Hydrogen in a hard sphere with a rhombic field and a tetrahedral field

In atomic units and without spin, H = ½p² − 1/r + 9(x² − y²) + 70(x²z − y²z) in the continuum ball r < 1, with ψ = 0 at its wall. Enclose E, the lowest level with L_z ≡ 0 mod 2 and odd parity in y. Levels are counted within that sector.

Bounds are rounded outwards (lower ones and floors down, upper ones up). Gaps come from the printed numbers.

Split off U = 9(x² − y²) + 70(x²z − y²z), which is at least −9 − 26.95 = −35.95 in the ball. The rest separates, and local energies bound its first levels:
level | orbital (m) | at least | with U = −35.95
1 | 3d (2) | 14.96 | −20.99
2 | 4f (2) | 22.89 | −13.06
3 | 5g (2) | 32.03 | −3.92
4 | 5g (4) | 32.03 | −3.92
5 | 4d (2) | 39.31 | 3.36
6 | 6h (2) | 42.37 | 6.42
7 | 6h (4) | 42.37 | 6.42
8 | 5f (2) | 52.39 | 16.44
9 | 7i (2) | 53.91 | 17.96
10 | 7i (4) | 53.91 | 17.96
11 | 7i (6) | 53.91 | 17.96
12 | 8k (2) | 66.62 | 30.67

Try f = r²(1 − r)Y(2, 2), where Y(ℓ, m) are normalized spherical harmonics with Condon–Shortley signs, taken real and going as sin mφ.
  (x² − y²)Y(2, 2) = r²[(2√21/21)Y(4, 4)], and ⟨r²⟩ = 28/55.
  (x²z − y²z)Y(2, 2) = r³[(2√231/231)Y(5, 4)], and ⟨r³⟩ = 21/55.
With ⟨½p²⟩ = 18 and ⟨1/r⟩ = 3/2, E ≤ 18 − 1.5 ≤ 16.50, and the variance is 153.6. Temple's bound E ≥ ⟨H⟩ − variance/(ρ − ⟨H⟩) needs a floor ρ under level 2 but above ⟨H⟩, and −13.06 is too low.

To raise it, replace U by sU − 35.95(1 − s), so that every level rises with s. A floor ρ for one level then stays valid at larger s. There, each negative root of (H − ρ)v = μ(H − ρ)²v in a basis gives a floor ρ + 1/μ for one of the levels below (Lehmann). With 308 polynomials, and each s chosen beforehand from their Ritz values:
s | floor used | new floors, from level 1 | seconds, given the matrices
0.3 | 30.67 for level 12 | −10.25, −2.40, 6.62, 7.02, 13.97, 16.96, 17.48, 26.90, 28.48, 28.79, 29.15 | 0.03
0.5 | 26.90 for level 8 | −3.16, 4.58, 13.59, 14.26, 20.89, 24.00, 24.86 | 0.03
0.55 | 24.00 for level 6 | −1.39, 6.31, 15.33, 16.07, 22.60 | 0.03
0.7 | 22.60 for level 5 | 3.89, 11.45, 20.51, 21.47 | 0.03
0.95 | 20.51 for level 3 | 12.60, 19.92 | 0.04
With ρ = 19.92 as the floor for level 2, the single function f gives E ≥ 16.500 − 153.6/3.42 ≥ −29. Four orthogonal functions, each normalized, do better:
function | row of H | row of H² | coefficient
r²(1 − r)Y(2, 2) | 16.500, 6.876, 2.129, 3.958 | 425.80, 820.23, 127.30, 301.78 | 30
r²(1 − r)(r − 7/10)Y(2, 2) | 6.876, 46.357, 1.321, 3.223 | 820.23, 3856.64, 165.47, 454.73 | −7
r⁴(1 − r)Y(4, 4) | 2.129, 1.321, 37.700, 0 | 127.30, 165.47, 2344.48, 43.52 | −1
r⁵(1 − r)Y(5, 4) | 3.958, 3.223, 0, 51.250 | 301.78, 454.73, 43.52, 4447.50 | −1
That mixture has ⟨H⟩ ≈ 14020.919/951 ≈ 14.743, ⟨H²⟩ ≈ 217515.78/951 ≈ 228.72 and variance 11.4, so 12.5 ≤ E ≤ 14.8.

Lehmann's lower bound is Temple's for the best mixture. Here it and Ritz's upper bound use polynomials in r, x, y and z that vanish at the wall, and Δ ≈ 7.26 is the distance to level 2.
degree | functions | Lehmann from 19.92 | Ritz | gap/Δ | seconds, given the matrices
3 | 1 | −29 | 17 | 6.3 | 0.004
4 | 3 | 12.0 | 15.0 | 0.41 | 0.004
5 | 7 | 12.3 | 14.9 | 0.36 | 0.004
6 | 13 | 13.2 | 14.5 | 0.18 | 0.003
7 | 22 | 14.18 | 14.36 | 0.025 | 0.004
9 | 50 | 14.300 | 14.343 | 0.0059 | 0.004
11 | 95 | 14.3387 | 14.3403 | 2.2e-4 | 0.009
13 | 161 | 14.340161 | 14.340209 | 6.6e-6 | 0.02
16 | 308 | 14.34020737 | 14.34020754 | 2.3e-8 | 0.05
The first floor, −13.06, is below E itself.

The best function has ⟨x² − y²⟩ ≈ −0.0533 (f has 0) and ⟨x²z − y²z⟩ ≈ −0.0128 (f has 0), and its largest weights are 0.9653 on Y(2, 2), 0.0153 on Y(5, 4), 0.0141 on Y(4, 4), 0.0043 on Y(3, 2) and 3.0e-4 on Y(6, 6) (uncertified).

Scaling the applied fields:
factor | steps in s | level 2's floor before | after | lower | upper
0.1 | 1 | 19.29 | 22.88 | 14.9617 | 14.9618
0.3 | 2 | 12.10 | 22.77 | 14.9157 | 14.9158
0.7 | 4 | −2.28 | 22.24 | 14.6750 | 14.6751
1 | 5 | −13.06 | 19.92 | 14.3402 | 14.3403
At factor 1.3 no bound was found.